Moment bounds for a linear bridge between two t₂g² ions

The cluster has eight orbitals and eight electrons, with model parameters in eV:
- ions A and B: orbitals xz, yz and xy at ε = −1.2, with xy raised by 0.5; U = 4, J = 0.8
- ligand L: orbitals x and y at ε = 0; no interaction
Each atom has Σ εᵢnᵢ + U Σ nᵢ↑nᵢ↓, plus Kanamori's (U − 5J/2)nᵢnⱼ − 2J Sᵢ·Sⱼ + J(c†ᵢ↑c†ᵢ↓cⱼ↓cⱼ↑ + h.c.) for each pair of its orbitals. The hopping −t Σσ (c†ᵢσ cⱼσ + h.c.) has t = 0.7 for A(xz)–L(x), A(yz)–L(y), B(xz)–L(x) and B(yz)–L(y).

E(S) is this finite model's lowest energy with total spin S, measured from −1.6 eV, the rounded minimum without hopping. Do high-degree operators on single atoms or bilinears between atoms give the better lower bound?

Bounds are rounded outwards (lower ones down, upper ones up, after a tiny safety margin that can shift even round values). Gaps and percentages come from the printed numbers, and those marked ≤ are rounded up.

Writing n(s) for n electrons with spin s, the interacting atoms have these lowest energies at and near their fillings:
- A and B: 1(1/2) at −1.2; 2(0) at 0.8; 2(1) at −0.8; 3(1/2) at 3.957; 3(3/2) at 1.7

Without hopping, a lowest state has 2(1) on A, 4(0) on L and 2(1) on B, at −0.8 − 0.8. With it, numerical eigenvectors give E(0) ≤ −0.3919, E(1) ≤ −0.3845, E(2) ≤ −0.3700, E(3) ≤ 2.3436 and E(4) ≤ 5.0001. For certified lower bounds we minimize ⟨H⟩ over symmetric moments that make ⟨X†Y⟩ positive semidefinite for X and Y in one list for the whole cluster, in a state annihilated by Σnᵢ − 8, by the total Sᶻ − S and S⁺, and by operators that lead to an impossible sector. The list always has 1, c, c† and the bilinears within each atom.

One route adds the bilinears between atoms, which gives the D, Q and G conditions. The other makes each interacting atom's density matrix positive, and adds the spin-½ parts of its cubic operators c†cc and quintic ones c†c†ccc, with adjoints, in which just one orbital, a hopping one, appears an odd number of times. For example, with A's orbitals numbered in order, the commutator of c₁↑ with that atom's energy is −1.2c₁↑ + 4n₁↓c₁↑ + 1.6n₂↑c₁↑ + 2.4n₂↓c₁↑ − 0.8S⁻₂c₁↓ + 0.8c†₁↓c₂↓c₂↑ + 1.6n₃↑c₁↑ + 2.4n₃↓c₁↑ − 0.8S⁻₃c₁↓ + 0.8c†₁↓c₃↓c₃↑. Spin dressing adds Sᶻc↑ + S⁻c↓, with an ion's spin and another atom's hopping electron.

constraints | moments for each S | seconds | E(0) ≥ | E(1) ≥ | E(2) ≥ | gap/|E(0)|
atomic density matrices | 69, 132, 132 | 0.3 | −1.379 | −1.177 | −0.785 | 252%
those + cubic | 111, 216, 216 | 0.6 | −0.613 | −0.573 | −0.3703 | 56%
those + cubic + quintic | 472, 938, 938 | 7.0 | −0.582 | −0.541 | −0.3703 | 49%
DQG | 95, 208, 208 | 0.9 | −0.4026 | −0.3897 | −0.3711 | 2.7%
DQG + atomic density matrices | 114, 246, 246 | 1.0 | −0.4007 | −0.3881 | −0.3703 | 2.2%
both routes | 503, 1024, 1024 | 8.5 | −0.3968 | −0.3861 | −0.3701 | 1.3%
both + spin dressing | 585, 1209, 1209 | 14 | −0.3936 | −0.3855 | −0.3701 | 0.43%

For the singlet, which hopping takes down to −0.392 eV, the atomic route leaves 18 times the gap that DQG does. The trial states put the triplet 7.4 meV above the singlet, and the table proves at least 6.4 meV. These are some uncertified optimal moments for S = 0, each rounded on its own, where a hop is Σσ (c†c + h.c.).

mean of | first row | with cubic | DQG | last row | trial state, symmetrized
electrons in A(xz) | 1.000 | 1.011 | 1.019 | 1.019 | 1.019
electrons in A(xy) | 0.216 | 0.070 | 0.005 | 0.003 | 0.002
electrons in L(x) | 1.784 | 1.909 | 1.958 | 1.960 | 1.961
spin squared on A | 2.378 | 2.050 | 1.942 | 1.947 | 1.948
hop A(xz)–L(x) | 0.878 | 0.450 | 0.297 | 0.288 | 0.285
spin product of A and B | −2.304 | −2.017 | −1.912 | −1.918 | −1.919

Scaling every hopping changes the comparison as follows.

S | factor | E(S) ≤ | with cubic | gap | DQG | gap
0 | 0.25 | −0.02406 | −0.0370 | 54% | −0.02433 | 1.1%
0 | 0.5 | −0.0966 | −0.1493 | 55% | −0.0981 | 1.6%
0 | 2 | −1.9246 | −3.160 | 64% | −2.096 | 8.9%
0 | 4 | −7.8350 | −9.825 | 25% | −8.125 | 3.7%
1 | 0.25 | −0.02403 | −0.0330 | 37% | −0.02425 | 0.92%
1 | 0.5 | −0.09613 | −0.1338 | 39% | −0.09708 | 0.99%
1 | 2 | −2.2463 | −3.114 | 39% | −2.378 | 5.9%
1 | 4 | −8.5514 | −9.815 | 15% | −8.681 | 1.5%
2 | 0.25 | −0.023973 | −0.023976 | ≤0.02% | −0.024013 | 0.17%
2 | 0.5 | −0.095177 | −0.095192 | ≤0.02% | −0.09536 | 0.19%
2 | 2 | −2.5902 | −2.6745 | 3.3% | −2.6057 | 0.60%
2 | 4 | −9.1465 | −9.2400 | 1.0% | −9.1574 | 0.12%